Quantum bond vibrations in an acyclic C₁₃H₁₅⁺ skeleton

In a Su–Schrieffer–Heeger model without Coulomb terms, 12 π electrons in all, each of spin ½, move on 13 carbon atoms, bonded along 1–2–3–4–5–6–7–8–9, 4–13, 5–10–11–12. The one-electron matrix h has −t on each of the 12 bonds, and each t is the coordinate of its own untruncated oscillator, with the potential (t − 1)²/κ and the quantum ω. In units of an unstrained bond's hopping, κ = 0.4 and ω = 0.1. Enclose the ground energy E, counted from the free oscillators' zero-point energy.

Bounds are rounded outwards (lower ones down, upper ones up), and both terms of a bond's energy are rounded so as to lower it. The tables' gaps come from the printed numbers.

At t = 1, det(x + h) = x(x¹² − 12x¹⁰ + 53x⁸ − 108x⁶ + 102x⁴ − 38x² + 3). The occupied Hückel levels are −2.180, −1.665, −1.519, −1.179, −0.819, −0.325, which before rounding give −15.375. A Lewis structure that doubles 2–3, 4–13, 5–10, 6–7, 8–9, 11–12, at t = 1.4, gives E ≤ −6·2.4 = −14.4.

At any geometry the electrons' energy is at least −tr|X| − μ, with X = h − μ, and tr|X| ≤ tr(A + XA⁻¹X)/2 for every matrix A > 0. That is quadratic in the t's, so H lies above a set of softened harmonic oscillators. For μ = 0 and a diagonal A, each atom adds −A/2. A bond gains −ct², with c the mean of 1/A on its two atoms, and its ground energy is −c/(1 − κc) + (ω/2)(√(1 − κc) − 1).
A = 1.8, as in McClelland's bound, gives E ≥ −13·0.9 − 12(0.7143 + 0.006) = −20.3436. Better, take A = 1.3 on the four atoms with one bond, 1.8 on the seven atoms with two bonds and 2.2 on the two atoms with three bonds:
three bonds of type 1–2: c = 155/234, 1 − κc = 86/117, energy −0.9012 − 0.0072
one bond of type 1–3: c = 175/286, 1 − κc = 108/143, energy −0.8102 − 0.0066
four bonds of type 2–2: c = 5/9, 1 − κc = 7/9, energy −0.7143 − 0.006
three bonds of type 2–3: c = 50/99, 1 − κc = 79/99, energy −0.633 − 0.0054
one bond of type 3–3: c = 5/11, 1 − κc = 9/11, energy −0.5556 − 0.0048
So E ≥ −(4·1.3 + 7·1.8 + 2·2.2)/2 − 3·0.9084 − 1·0.8168 − 4·0.7203 − 3·0.6384 − 1·0.5604 = −19.9988.

From above, relaxing the bonds to t = 1 + κp, with p the bond order, moves the levels to −2.67, −2.10, −1.93, −1.51, −1.10, −0.50, at an elastic cost of 2.136. From the unrounded levels, that determinant gives E ≤ −17.486, and mixing in states with one phonon and one electron–hole pair gives E ≤ −17.511 (30 ms). The unrounded levels' HOMO–LUMO gap goes from 0.325 to 0.501. The tables give upper minus lower bound relative to the upper bound's gain over Hückel, here 2.136. The choice A = |X|, with μ at the Fermi level, makes the inequality exact at one geometry. At the relaxed one its diagonal is 1.13, 1.76, 1.43, 2.01, 1.89, 1.60, 1.59, 1.73, 1.22, 1.52, 1.74, 1.20, 1.05. The first two rows are worked above, and each later bound is a separate certificate with a full matrix A.
A | E ≥ | gap
a number | −20.3436 | 133%
by number of bonds | −19.9988 | 116%
|X| with every t ≈ 1.26 | −17.894 | 18%
|X| at the relaxed geometry | −17.641 | 6.1%
optimized (30 ms) | −17.633 | 5.7%

At the relaxed geometry the comparison potential touches the true one and is convex, so for classical nuclei that geometry is the global minimum (to 10⁻⁶ in energy). The optimized A leaves frequencies of 0.58, 0.60, 0.66, 0.69, 0.71, 0.76, 0.81, 0.85, 0.87, 0.88, 0.88, 0.90 times ω. Against the determinant it loses 0.147, 4.3% of that in the potential's minimum and 95.7% in zero-point energy, while the phonon admixture gains 0.025. Uncertified:
bonds | Hückel p | relaxed t | mean t in the lower bound
1–2 | 0.78 | 1.32 | 1.32
2–3 | 0.59 | 1.23 | 1.23
3–4 | 0.53 | 1.21 | 1.21
4–5 | 0.38 | 1.14 | 1.14
4–13 | 0.73 | 1.30 | 1.30
5–6 | 0.49 | 1.18 | 1.18
5–10 | 0.70 | 1.30 | 1.29
6–7 | 0.77 | 1.33 | 1.32
7–8 | 0.49 | 1.17 | 1.18
8–9 | 0.87 | 1.36 | 1.35
10–11 | 0.51 | 1.18 | 1.19
11–12 | 0.85 | 1.35 | 1.35

one change | range of relaxed t | E ≥, relaxed A | E ≥, optimized A | E ≤ | gap
ω = 0.03 | as above | −17.533 | −17.532 | −17.493 | 1.8%
ω = 0.3 | as above | −17.948 | −17.897 | −17.554 | 16%
ω = 0.5 | as above | −18.256 | −18.138 | −17.590 | 25%
ω = 1 | as above | −19.026 | −18.687 | −17.661 | 45%
κ = 0.1 | 1.04 to 1.09 | −15.942 | −15.941 | −15.905 | 6.8%
κ = 0.2 | 1.07 to 1.18 | −16.508 | −16.505 | −16.438 | 6.3%
κ = 0.3 | 1.11 to 1.27 | −17.074 | −17.069 | −16.973 | 6.0%
κ = 1.2 | 1.34 to 2.13 | unstable | −22.193 | −21.897 | 4.5%
κ = 1.5 | 1.40 to 2.43 | unstable | −23.941 | −23.577 | 4.4%